Choosing moments to bound the energy of a bow tie in the Hubbard model

The five sites have one orbital each, and the six bonds are 1–2–3, 4–5, 1–3, 1–4 and 1–5. The Hamiltonian is H = −t Σ hᵢⱼ + U Σ nᵢ↑nᵢ↓, where hᵢⱼ = Σσ (c†ᵢσ cⱼσ + h.c.) hops along a bond. Here t = 1 and U = 3, so energies are in units of t.

E₀ is the lowest energy of this finite lattice model with three electrons. Which of nine families of constraints raise a lower bound on it most?

Bounds are rounded outwards (lower ones down, upper ones up). Unless stated otherwise, gaps and percentages come from the printed numbers.

The one-electron levels are −2.562, −1, 1 (twice) and 1.562, so three free electrons leave an open shell, with one in the orbital at −1, at a total of −6.12. With the interaction, the best determinant found gives E₀ ≤ −4.97025, and a numerical eigenvector of spin 1/2 over 50 determinants gives E₀ ≤ −5.23138. Their difference, 0.26113, serves as the correlation energy.

A ground state chosen with total Sᶻ = ½ makes the matrix ⟨A†B⟩ positive semidefinite for A, B in any list of operators, and has ⟨A†(Σnᵢ − 3)⟩ = ⟨A†(Sᶻ − ½)⟩ = 0, so the least ⟨H⟩ under these conditions is a lower bound. The first list has 1, cᵢσ, nᵢ, nᵢ↑nᵢ↓, cᵢ↑cᵢ↓, the spins Sᵢ and their adjoints. Operators that lead to an impossible sector are set to annihilate the state. Averaging over the eight permutations of the sites that preserve H leaves 39 unknown moments, and the bound is −6.12311, which up to rounding is no better than dropping the interaction. No state has the optimal moments found. They make site 1 empty, single and double with probabilities p₀ = 0.243, p₁ = 0.757 and p₂ = 0.000, for which Cauchy–Schwarz limits √(⟨h₁₂⟩² + ⟨h₁₃⟩² + ⟨h₁₄⟩² + ⟨h₁₅⟩²) to √(8p₁)(√p₀ + √p₂) = 1.21, yet they have √(0.970² + 0.970² + 0.970² + 0.970²) = 1.94.

At site 1 the equations of motion are
  [c₁↑, H] = −c₂↑ − c₃↑ − c₄↑ − c₅↑ + 3n₁↓c₁↑,
  [n₁↓c₁↑, H] = 3n₁↓c₁↑ − (n₁↓c₂↑ − S⁻₁c₂↓ + c†₂↓c₁↑c₁↓) − (n₁↓c₃↑ − S⁻₁c₃↓ + c†₃↓c₁↑c₁↓) − (n₁↓c₄↑ − S⁻₁c₄↓ + c†₄↓c₁↑c₁↓) − (n₁↓c₅↑ − S⁻₁c₅↓ + c†₅↓c₁↑c₁↓).
They suggest some of these nine candidates, each taken together with adjoints, spin-rotated images and i ↔ j:
- Hubbard operators: nᵢ↓cᵢ↑ on the 5 sites
- bond hops: c†ᵢσ cⱼσ′ on the 6 bonds
- spin-dressed electrons: Sᶻᵢcⱼ↑ + S⁻ᵢcⱼ↓ on the 6 bonds
- pair-dressed holes: c†ⱼ↓cᵢ↑cᵢ↓ on the 6 bonds
- spin-3/2 operators: S⁺ᵢcⱼ↓ on the 6 bonds
- exchange operators: Sᵢ·Sⱼ on the 6 bonds
- distant spin dressings: Sᶻᵢcₖ↑ + S⁻ᵢcₖ↓ on the 4 pairs i, k two bonds apart
- distant pairs: cᵢσ cₖσ′ on the 4 pairs i, k two bonds apart
- three-site operators: the spin-½ parts of c†cc, one factor per site, on the 6 connected triples

Each round tries every candidate left. The table gives the share of the remaining gap that it closes, and the best is kept. A row ends when its family is kept. We stop after four rounds. Figures for sets whose bounds aren't printed use unrounded values.

candidate | round 1 | round 2 | round 3 | round 4
Hubbard operators | 87% | 38% | 51% | 85%
bond hops | 93%
spin-dressed electrons | 0% | 37% | 47% | 76%
pair-dressed holes | 71% | 61%
spin-3/2 operators | 0% | 42% | 51% | 71%
exchange operators | 0% | 1% | 0% | 5%
distant spin dressings | 0% | 21% | 21% | 33%
distant pairs | 0% | 42% | 47% | 23%
three-site operators | 18% | 43% | 61%

round | added | moments | largest block | seconds for the kept set | E₀ ≥ | gap/correlation energy
1 | bond hops | 94 | 11 | 0.09 | −5.28966 | 22%
2 | pair-dressed holes | 112 | 11 | 0.07 | −5.25386 | 8.6%
3 | three-site operators | 249 | 14 | 0.4 | −5.24013 | 3.4%
4 | Hubbard operators | 271 | 16 | 0.3 | −5.23270 | 0.51%

The spin-3/2 operators work together with the bond hops: they raise the bound by under 0.001 in round 1, but by 0.025 in round 2. Once the bond hops are in, the gain from Hubbard operators falls from 0.778 to 0.022. Leaving one family out of the final set multiplies its gap by 2.6 (bond hops), 4.1 (pair-dressed holes), 8.5 (three-site operators) and 6.6 (Hubbard operators).

Here are some uncertified moments of the optima found, beside the symmetry-averaged trial state's.

moment | round 1 | round 2 | round 4 | trial state
⟨n₁⟩ | 0.695 | 0.699 | 0.701 | 0.701
⟨n₂⟩ | 0.576 | 0.575 | 0.575 | 0.575
⟨n₁↑n₁↓⟩ | 0.068 | 0.074 | 0.080 | 0.081
⟨n₂↑n₂↓⟩ | 0.029 | 0.031 | 0.034 | 0.034
⟨h₁₂⟩ | 0.915 | 0.915 | 0.916 | 0.917
⟨h₂₃⟩ | 1.091 | 1.096 | 1.105 | 1.105

The mean occupations per one-electron orbital, each rounded on its own, are:

level | round 1 | round 2 | round 4 | trial state
−2.562 | 1.954 | 1.939 | 1.943 | 1.944
−1.000 | 0.951 | 0.980 | 0.985 | 0.985
1.000 | 0.031 | 0.027 | 0.023 | 0.022
1.562 | 0.034 | 0.026 | 0.027 | 0.027

With the multipliers checked in interval arithmetic, the families kept give −5.23270 ≤ E₀ ≤ −5.23138. For other values of U, here is the bracket with the first list and Hubbard operators, and the share of it that one more family closes.

U | −8 | −2 | 1 | 2 | 4 | 8 | 16
E₀ ≤ | −11.535 | −7.071 | −5.764 | −5.470 | −5.036 | −4.537 | −4.119
E₀ ≥ | −12.211 | −7.195 | −5.784 | −5.533 | −5.203 | −4.881 | −4.665
bond hops | 56% | 76% | 73% | 70% | 66% | 61% | 57%
spin-dressed electrons | 63% | 78% | 85% | 83% | 81% | 80% | 79%
pair-dressed holes | 63% | 81% | 83% | 77% | 67% | 52% | 32%
spin-3/2 operators | 68% | 79% | 80% | 79% | 78% | 71% | 54%
exchange operators | 0% | 0% | 0% | 0% | 0% | 0% | 0%
distant spin dressings | 7% | 16% | 39% | 38% | 35% | 27% | 18%
distant pairs | 0% | 0% | 0% | 3% | 6% | 4% | 2%
three-site operators | 13% | 69% | 91% | 79% | 63% | 43% | 32%